Blume–Emery–Griffiths model on the compressed body-centred tetragonal lattice, with J₁, J₂, J₃, K₁ and D

The infinite compressed body-centred tetragonal lattice consists of the integer points (x, y, z) with all three coordinates even or all odd, with metric R² = 2x² + 2y² + z². Each site has a spin S = 0 or ±1, and H = Σ J SᵢSⱼ + Σ K Sᵢ²Sⱼ² + Σ D Sᵢ², counting each pair once, with couplings labelled by symmetry class.

class | R² | example | pairs per site
1 | 4 | (0,0,0) to (0,0,2) | 1
2 | 5 | (0,0,0) to (1,1,1) | 4
3 | 8 | (0,0,0) to (2,0,0) | 2

Bound the ground-state energy per site, E₀, for (J₁, J₂, J₃, K₁, D) = (5, −3, −1, 5, −1), (3, 1, −2, 2, 5), (4, 4, 1, 3, 1) and (10, 9, 1, 9, 13).

With spatial averages Q = ⟨S²⟩, C = ⟨SᵢSⱼ⟩ and X = ⟨Sᵢ²Sⱼ²⟩, the energy per site is E = J₁C₁ + 4J₂C₂ + 2J₃C₃ + K₁X₁ + DQ. An inequality that holds in every state of a small cluster can be averaged over all the cluster's symmetry images. That makes it a linear constraint on these moments in any configuration, periodic or not. Below, a, b, c, … are the values on a cluster's sites, in order, and brackets give the classes of their pairs. Each step adds a constraint that the last optimum violates, and minimizes E again. The steps were picked from a wider search, with the final certificate known.

For (5, −3, −1, 5, −1), E = −Q + 5C₁ − 12C₂ − 2C₃ + 5X₁. Term by term, E ≥ −20 at the moments (Q, C₁, C₂, C₃, X₁) = (1, −1, 1, 1, 0).
On the pair a (0,0,0), b (0,0,2) [in class 1], ab + a²b² ≥ 0 in all 3² states, so L₁ = C₁ + X₁ ≥ 0. It was −1 at the last optimum; now linear programming gives E ≥ −15 at (1, −1, 1, 1, 1).
On the triangle a (0,0,0), b (1,1,1), c (0,0,2) [ac in class 1; ab, bc in 2], the integer N = a−2b+c has ⟨N⟩ = 0 and ⟨N²⟩ = 6Q + 2C₁ − 8C₂, so N(N−1) ≥ 0 gives L₂ = 3Q + C₁ − 4C₂ ≥ 0. It was −2; now E ≥ −12 at (1, 0, 3/4, 1, 0).
On the sites of L₁, −a² − b² + a²b² ≥ −1 in all 3² states, so L₃ = 1 − 2Q + X₁ ≥ 0. It was −1; now E ≥ −9 at (1, −1, 1/2, 1, 1).
On the sites of L₂, a² + c² − ab + ac − bc − a²c² ≥ 0 in all 3³ states, so L₄ = 2Q + C₁ − 2C₂ − X₁ ≥ 0. It was −1; now E ≥ −37/5 at (3/5, −1/5, 2/5, 1, 1/5).
On (0,0,0), (2,0,0) [in class 3], (a−b)(a−b−1) ≥ 0 gives L₅ = Q − C₃ ≥ 0. It was −2/5; now E ≥ −33/5 at (3/5, −1/5, 2/5, 3/5, 1/5).
On the sites of L₂, 2b² − 2ab + ac − 2bc + a²c² ≥ 0 in all 3³ states, so L₆ = 2Q + C₁ − 4C₂ + X₁ ≥ 0. It was −2/5; now E ≥ −6 at (2/3, −1/3, 1/3, 2/3, 1/3).
The certificate is E + 6 = (1/2)L₁ + 6L₃ + 3L₄ + 2L₅ + (3/2)L₆, in which no term is negative. From above, a search of periodic cells suggests S = −1 where z ≡ 0, 1 mod 6; S = +1 for 3, 4; otherwise S = 0 (6-site cell). Per cell SᵢSⱼ sums to −2 over 6, 8 over 24 and 8 over 12 pairs, which matches the optimum, so E₀ = −6.
Relative to the ordering energy (a uniformly random configuration’s energy minus this one’s), 14/9 + 6 = 68/9, the gap went 185%, 119%, 79%, 40%, 19%, 7.9%, 0, and dropping one constraint reopens it to 6.6% (L₁), 40% (L₃), 40% (L₄), 8.8% (L₅) or 7.9% (L₆). For general couplings the multipliers are (4J₁ + 8J₂ + 2J₃ + 2K₁ + D)/6 on L₁, (J₁ − 4J₂ − 4J₃ − K₁ − 2D)/3 on L₃, (2J₁ − 2J₂ − 2J₃ − 2K₁ − D)/3 on L₄, −2J₃ on L₅ and (2J₃ + 2K₁ + D − 2J₁ − 4J₂)/6 on L₆. Varying J₃ alone, the proof holds for −5/2 ≤ J₃ ≤ 0. Below −5/2 the structure is beaten by S = −1 everywhere, with moments (1, 1, 1, 1, 1).

For (3, 1, −2, 2, 5), E = 5Q + 3C₁ + 4C₂ − 4C₃ + 2X₁. With L₁ to L₆, E ≥ −5 at (0, −1, −1, 0, 1).
On the sites of L₁, a² + b² − 2a²b² ≥ 0 in all 3² states, so L₇ = Q − X₁ ≥ 0. It was −1; now E ≥ −4 at (0, 0, −1, 0, 0).
On the sites of L₂, 2b² + 2ab + ac + 2bc + a²c² ≥ 0 in all 3³ states, so L₈ = 2Q + C₁ + 4C₂ + X₁ ≥ 0. It was −4; now E ≥ −2 at (1, −1, −1/2, 1, 1).
On the sites of L₂, a² + c² + ab + ac + bc − a²c² ≥ 0 in all 3³ states, so L₉ = 2Q + C₁ + 2C₂ − X₁ ≥ 0. It was −1; now E ≥ −1 at (2/3, −1/3, −1/3, 2/3, 1/3).
The certificate is E + 1 = (3/2)L₁ + L₃ + 4L₅ + (1/2)L₈ + L₉. Take S = −1 where z ≡ 0 mod 3; S = +1 for 1; otherwise S = 0 (3-site cell). Per cell SᵢSⱼ sums to −1 over 3, −4 over 12 and 4 over 6 pairs, which matches the optimum, so E₀ = −1.
Relative to the ordering energy, 38/9 + 1 = 47/9, the gap went 77%, 57%, 19%, 0, and dropping one constraint reopens it to 29% (L₁), 9.6% (L₃), 57% (L₅), 9.6% (L₈) or 19% (L₉). As Q = 2/3 + (1/6)L₁ − (2/3)L₃ + (1/6)L₈ − (1/3)L₉, any configuration within ε of E₀ has 2/3 − (2/3)ε ≤ Q ≤ 2/3 + (1/3)ε.

For (4, 4, 1, 3, 1), E = Q + 4C₁ + 16C₂ + 2C₃ + 3X₁. With L₁ to L₉, E ≥ −10 at (1, 1, −1, −1, 1).
On (0,0,0), (2,0,0), (1,1,1) [ac, bc in 2; ab in 3], ab + ac + bc ≥ −1 in all 3³ states, so L₁₀ = 1 + 2C₂ + C₃ ≥ 0. It was −2; now E ≥ −6 at (1, 1, −1, 1, 1).
The certificate is E + 6 = 3L₃ + 2L₈ + 2L₉ + 2L₁₀ + (1 − Q). Take S = −1 where x ≡ 0 mod 2; otherwise S = +1 (2-site cell). Per cell SᵢSⱼ sums to 2 over 2, −8 over 8 and 4 over 4 pairs, which matches the optimum, so E₀ = −6.
Relative to the ordering energy, 2 + 6 = 8, the gap went 50%, 0, and dropping one constraint reopens it to 19% (L₃), 31% (L₈), 25% (L₉) or 50% (L₁₀). The simpler choice of S = 0 everywhere has moments (0, 0, 0, 0, 0), so the certificate's nonzero terms are L₃ = 1, L₁₀ = 1 and 1 − Q = 1, and it lies 3·1 + 2·1 + 1 = 6 above the lower bound.

For (10, 9, 1, 9, 13), E = 13Q + 10C₁ + 36C₂ + 2C₃ + 9X₁. With L₁ to L₁₀, E ≥ −13/3 at (2/3, −1/3, −1/3, −1/3, 1/3).
On the tetrahedron a (1,1,−1), b (0,0,0), c (2,0,0), d (1,1,1), add these lines, whose means follow the arrows:
  2(a² + d²) + b² + c² → 6Q
  4ad → 4C₁
  3(ab + ac + bd + cd) → 12C₂
  2bc → 2C₃
Over 3⁴ states the least sum is 0, so L₁₁ = 3Q + 2C₁ + 6C₂ + C₃ ≥ 0. It was −1; now E ≥ −5/2 at (1/2, 0, −1/4, 0, 0).
The certificate is E + 5/2 = (5/2)L₃ + 6L₈ + 2L₁₁ + (1/2)X₁. Take S = −1 where x + y + z ≡ 0 mod 4; S = +1 for 1; otherwise S = 0 (4-site cell). Per cell SᵢSⱼ sums to 0 over 4, −4 over 16 and 0 over 8 pairs, which matches the optimum, so E₀ = −5/2.
Relative to the ordering energy, 38/3 + 5/2 = 91/6, the gap went 12%, 0, and dropping one constraint reopens it to 16% (L₃), 26% (L₈) or 12% (L₁₁). For general couplings the multipliers are J₁ − J₂ − J₃ on L₁, (2J₂ − D)/2 on L₃, J₂ − 3J₃ on L₈, 2J₃ on L₁₁ and (8J₃ + 2K₁ + D − 2J₁ − 2J₂)/2 on X₁. Varying J₃ alone, the proof holds for 7/8 ≤ J₃ ≤ 1. Below 7/8 the structure is beaten by S = −1 where z ≡ 0 mod 3; S = +1 for 1; otherwise S = 0 (3-site cell), with moments (2/3, −1/3, −1/3, 2/3, 1/3).

The searches whose results were kept took 0.06 s, with candidate clusters and inequalities already listed.